Three strictly correlated electrons in a row of three model atoms

On a continuous line, the density ρ is a sum of normalized peaks, with weights 0.9 for exp(−|x|), 1 for exp(−|x − 2|) and 1.1 for exp(−1.5|x − 6|). Pairs at distance d repel with w = 1/d. V is the least mean repulsion of any plan, a joint distribution of the three positions with density ρ.

Bounds on the repulsion are rounded outwards (lower ones down, upper ones up), but the terms of a sum to the nearest. Gaps come from the printed numbers.

Let N(x) be the mean number to the left of x. For falling, convex w, Seidl's plan is optimal (Colombo, De Pascale and Di Marino): draw t uniformly from (0, 1), and put the electrons where N(x) = t, t + 1 and t + 2. It keeps the count in every interval as steady as whole numbers allow. Here the electrons' territories meet at x = 1.23 and 5.02.

To bound its energy, cut t into K equal slices. Since w is convex, a pair's mean repulsion in a slice is at least w at its mean distance (Jensen), and at most the chord of w there, drawn across all distances that the positions' ranges allow (w at the least, if they are unbounded). For K = 5, with the chords from unrounded positions:
t | ranges of the positions | mean positions | repulsion ≥ | ≤
0 to 0.2 | −∞ to −0.95, 1.23 to 1.72, 5.02 to 5.63 | −1.95, 1.49, 5.37 | 0.2907 + 0.1366 + 0.2577 ≥ 0.685 | 0.890
0.2 to 0.4 | −0.95 to −0.26, 1.72 to 2.11, 5.63 to 5.95 | −0.565, 1.923, 5.802 | 0.4019 + 0.1571 + 0.2578 ≥ 0.816 | 0.840
0.4 to 0.6 | −0.26 to 0.17, 2.11 to 2.61, 5.95 to 6.23 | −0.04, 2.34, 6.08 | 0.42017 + 0.16340 + 0.26738 ≥ 0.850 | 0.871
0.6 to 0.8 | 0.17 to 0.66, 2.61 to 3.59, 6.23 to 6.69 | 0.406, 3.034, 6.432 | 0.3805 + 0.1659 + 0.2943 ≥ 0.840 | 0.887
0.8 to 1 | 0.66 to 1.23, 3.59 to 5.02, 6.69 to ∞ | 0.95, 4.37, 7.37 | 0.2924 + 0.1558 + 0.3333 ≥ 0.781 | 1.104

Averaging over the slices, with the last upper bound standing for V in gap/V:
K | V ≥ | V ≤ | gap/V | time
1 | 0.782 | no bound | – | 0.01 s
2 | 0.784 | 1.506 | 90% | 0.01 s
5 | 0.7944 | 0.9184 | 15% | 0.03 s
20 | 0.7989 | 0.8113 | 1.5% | 0.09 s
100 | 0.79982 | 0.80099 | 0.15% | 0.4 s
500 | 0.799923 | 0.800062 | 0.017% | 2 s

The dual certificate is the Kantorovich potential u, whose slope at x is the leftward force from the other electrons when one is at x. With u(−∞) = 0, uncertified and from unrounded positions:
x | ρ | N(x) | the others | u′ | u
−3 | 0.026 | 0.026 | 1.3, 5.1 | 0.069 | 0.360
−2 | 0.070 | 0.070 | 1.4, 5.3 | 0.105 | 0.445
−1 | 0.19 | 0.190 | 1.7, 5.6 | 0.160 | 0.576
0 | 0.52 | 0.518 | 2.4, 6.1 | 0.204 | 0.764
1 | 0.35 | 0.919 | 4.6, 7.3 | 0.105 | 0.925
2 | 0.56 | 1.340 | −0.4, 5.9 | −0.104 | 0.908
3 | 0.22 | 1.700 | 0.4, 6.4 | −0.062 | 0.814
4 | 0.12 | 1.851 | 0.8, 6.9 | 0.021 | 0.794
5 | 0.21 | 1.995 | 1.2, 9.2 | −0.012 | 0.833
6 | 0.84 | 2.440 | −0.2, 2.2 | −0.095 | 0.747
7 | 0.19 | 2.873 | 0.9, 4.2 | −0.153 | 0.626
8 | 0.042 | 2.971 | 1.1, 4.9 | −0.124 | 0.479

Moving the peaks, with their shapes fixed (K = 200):
centres | V ≥ | V ≤
0, 1, 3 | 1.32457 | 1.32520
0, 1.5, 4.5 | 0.99863 | 0.99916
0, 3, 9 | 0.57239 | 0.57278
0, 4, 12 | 0.44628 | 0.44664